Frustrating spins 1/2 on an 11-site fragment of the face-centred cubic lattice

All 11 sites have spin s = 1/2. H = Σ J Sᵢ·Sⱼ over 18 bonds:
J = 2 on 2–5, 5–6, 5–9, 9–11
J = 1 on 1–4, 2–4, 3–5, 4–6, 4–7, 4–8, 5–8, 7–10, 8–10, 8–11
J = x on 1–7, 2–8, 3–9, 6–8
As x rises from 0, bound the first point x* at which the ground state's total spin changes.

Bounds are rounded outwards (lower ones down, upper ones up), and the intercepts and slopes of the states' lines are rounded up. Percentages come from the printed bounds.

Write H = A + xB. For x ≤ 0, Lieb–Mattis applies to the sublattices {1,2,3,6,7,8,9} and {4,5,10,11}, of spins 7×1/2 = 7/2 and 4×1/2 = 2, so S = 3/2. Let E be the lowest energy with S = 3/2, and F that of the other 5 sectors. Certified diagonalization (<0.1 s) gives, at x = 0:
S | multiplets | energy ≥ | slope ⟨B⟩ ≤
1/2 | 132 | −6.523 | 0.529
3/2 | 165 | −6.822 | 0.764
5/2 | 110 | −5.642 | 0.834
7/2 | 44 | −3.650 | 0.927
9/2 | 10 | −0.620 | 0.972
The one sector left out has energy ≥ 4.499.

Split B into solvable pieces, with S(…) summing spins:
  S₈·S(2,6) ≥ −(1/2)×(1 + 1) = −1
  S₁·S₇ ≥ −(1/2)×(1/2 + 1) = −0.75
  S₃·S₉ ≥ −(1/2)×(1/2 + 1) = −0.75
So B ≥ −1 − 0.75 − 0.75 = −2.5. By Weyl, F ≥ −6.523 − 2.5x while E's state at x = 0 gives E ≤ −6.821 + 0.764x, so x* ≥ 0.298/3.264 ≥ 0.0912.

E and F are concave, so they lie above their chords and below their states' lines ⟨A⟩ + x⟨B⟩. The spin holds while one of E's lines is under F's chords, and has changed once one of F's lines is under E's chords. A coarse scan first finds the spin changed at x = 1, so start there.
x = 1: E ≥ −6.252 with line −6.446 + 0.196x, and F ≥ −6.547 (S = 1/2) with line −5.661 − 0.885x.
  −6.821 + 0.764x minus F's chord is −0.298 at 0 and 0.49 at 1, so x* ≥ 1×0.298/0.788 ≥ 0.37.
  −5.661 − 0.885x minus E's chord is 1.161 at 0 and −0.294 at 1, so x* ≤ 1×1.161/1.455 ≤ 0.80.
x = 0.5: E ≥ −6.474 with line −6.777 + 0.608x, and F ≥ −6.325 (S = 1/2) with line −6.424 + 0.201x.
  [0, 0.5] is safe: at worst, at 0.5, −6.473 < −6.325.
  −6.777 + 0.608x minus F's chord is −0.148 at 0.5 and 0.378 at 1, so x* ≥ 0.5 + 0.5×0.148/0.526 ≥ 0.64.
  −5.661 − 0.885x minus E's chord is 0.3705 at 0.5 and −0.294 at 1, so x* ≤ 0.5 + 0.5×0.3705/0.6645 ≤ 0.78.
x = 0.7: E ≥ −6.363 with line −6.711 + 0.499x, and F ≥ −6.345 (S = 1/2) with line −6.042 − 0.431x.
  [0.5, 0.7] is safe: at worst, at 0.7, −6.361 < −6.345.
  −6.711 + 0.499x minus F's chord is −0.0167 at 0.7 and 0.335 at 1, so x* ≥ 0.7 + 0.3×0.0167/0.3517 ≥ 0.7142.
  −6.042 − 0.431x minus E's chord is 0.0193 at 0.7 and −0.221 at 1, so x* ≤ 0.7 + 0.3×0.0193/0.2403 ≤ 0.7241.
x = 0.73: E ≥ −6.3476 with line −6.6964 + 0.478x, and F ≥ −6.3588 (S = 1/2) with line −5.9999 − 0.4914x.
  −6.6964 + 0.478x minus F's chord is −0.0168 at 0.7 and 0.01134 at 0.73, so x* ≥ 0.7 + 0.03×0.0168/0.02814 ≥ 0.7179.
  −5.9999 − 0.4914x minus E's chord is 0.01912 at 0.7 and −0.011022 at 0.73, so x* ≤ 0.7 + 0.03×0.01912/0.030142 ≤ 0.7191.

So 0.7179 ≤ x* ≤ 0.7191. The width is 0.17% of the lower end, and Weyl's bound reached 13% of that end. To first order in x, S = 1/2 would cross at (−6.523 + 6.822)/(0.764 − 0.529) ≈ 1.27. Classical spins start to cant near 0.568. Further diagonalization finds a ground state with S = 1/2 at x = 0.721, 1, 1.5, 2, 3, 5 and 10.